Density-matrix conditions for an octahedron in the attractive Hubbard model

The six sites have one orbital each, and the 12 bonds are 1–2–3–4–5, 1–4, 1–5, 1–6, 2–5, 2–6, 3–5, 3–6 and 4–6. The Hamiltonian is H = −t Σ hᵢⱼ + U Σ nᵢ↑nᵢ↓, where hᵢⱼ = Σσ (c†ᵢσ cⱼσ + h.c.) hops along a bond. Here t = −1 and U = −2, so energies are in units of |t|.

We bound E₀, the lowest energy of this finite lattice model with four electrons and any spin, by minimizing ⟨H⟩ under conditions that every two-electron density matrix obeys. The dual solutions are verified in interval arithmetic.

Bounds are rounded outwards (lower ones down, upper ones up, after a tiny safety margin that can shift even round values). Gaps, gains and their percentages come from the printed numbers.

The one-electron levels are −2 (twice), 0 (three times) and 4, so four free electrons close a shell below a gap of 2.000. The best determinant found gives E₀ ≤ −9.3333 and a numerical eigenvector of spin 0 over 225 determinants gives E₀ ≤ −9.6961, a correlation energy of 0.3628.

Averaged over spin rotations and the 48 permutations of the sites that preserve H, the one- and two-electron density matrices have 27 distinct entries, which fix ⟨H⟩ and are tied by ⟨Σnᵢ⟩ = 4 and ⟨c†c(Σnᵢ − 4)⟩ = 0. Condition D asks for ⟨A†A⟩ ≥ 0 for every combination A of products cc, which gives blocks of 21 singlet and 15 triplet pairs. Alone, it lets all 6 electron pairs take the ground state of two electrons with the one-body terms divided by 3. That energy is at least −2.5566 for a singlet and −1.3334 for a triplet, so E₀ ≥ 6×(−2.5566) = −15.3396.

Q does the same for c†c†, and G for c†c less a constant, with 36 charge and 36 spin operators. T1 and T2 ask for ⟨A†A + AA†⟩ ≥ 0 with A made of ccc or of c†cc, in which three-electron terms cancel; T2 has 216 spin-½ and 90 spin-3/2 operators. Symmetry splits the blocks further.

conditions | largest block | seconds | E₀ ≥ | gap/correlation energy
DQ | 7 | 0.07 | −14.666 | 1370%
DG | 8 | 0.08 | −9.7136 | 4.8%
DQG | 8 | 0.1 | −9.7133 | 4.7%
DQG + T1 | 12 | 0.2 | −9.7082 | 3.3%
DQG + T2 terms within a bond | 14 | 0.2 | −9.7124 | 4.5%
DQG + T2 terms on any two sites | 20 | 0.2 | −9.7032 | 2.0%
DQG + T1 + T2 | 38 | 0.5 | −9.6969 | 0.22%

The optima found violate the missing conditions by these lowest eigenvalues, for A with a unit vector of coefficients over distinct products of spin orbitals.

optimum | Q (singlet, triplet) | G (charge, spin) | T1 (spin ½, 3/2) | T2 (spin ½, 3/2)
D | −0.46, −0.46 | −1.5, −1.5 | −0.63, −0.63 | −1.5, −1.5
DQ | imposed | −1.0, −1.0 | −0.38, −0.31 | −1.0, −1.0
DG | −0.013, ≥ 0 | imposed | −0.016, ≥ 0 | −0.027, −0.013
DQG | imposed | imposed | −0.010, ≥ 0 | −0.021, −0.011
DQG + T1 | imposed | imposed | imposed | −0.0032, −0.0019

A most violated T2 operator at the DQG optimum has 0%, 54% and 46% of its weight on one, two and three sites. Of the 0.0164 that T1 and T2 gain together, T1 alone brings 31% and T2 within bonds 5%. Taking one block out of DQG lowers its unrounded bound by 4.546 for G's spin block, 0.020 for D's singlets and 0.001 for D's triplets, and by under 0.001 for Q's singlets, Q's triplets or G's charge block. Some of the uncertified optimal moments compare with the symmetry-averaged trial state's as follows.

moment | DQ | DQG | all five | trial state
⟨n₁↑n₁↓⟩ | 0.927 | 0.176 | 0.172 | 0.172
⟨h₁₂⟩ | −0.295 | −0.634 | −0.636 | −0.636
⟨S₁·S₂⟩ | −0.027 | −0.036 | −0.037 | −0.038
natural occupation 1 | 1.000 | 1.907 | 1.914 | 1.915
natural occupation 2 | 1.000 | 1.907 | 1.914 | 1.915
natural occupation 3 | 0.629 | 0.060 | 0.055 | 0.055
natural occupation 4 | 0.629 | 0.060 | 0.055 | 0.055

As U varies, the first three rungs give these lower bounds.

U | best determinant | trial spin | E₀ ≤ | DQ | DG | DQG | last gap/correlation energy
−4 | −10.877 | 0 | −12.092 | −25.968 | −12.194 | −12.191 | 8.1%
1 | −7.33333 | 0 | −7.41756 | −7.523 | −7.41913 | −7.41846 | 1.1%
2 | −6.6666 | 0 | −6.9838 | −7.263 | −6.9935 | −6.9894 | 1.8%
4 | −5.499 | 0 | −6.427 | −6.998 | −6.473 | −6.455 | 3.0%
8 | −4.749 | 0 | −5.911 | −6.789 | −6.047 | −6.000 | 7.7%
16 | −4.374 | 0 | −5.555 | −6.651 | −5.805 | −5.732 | 15%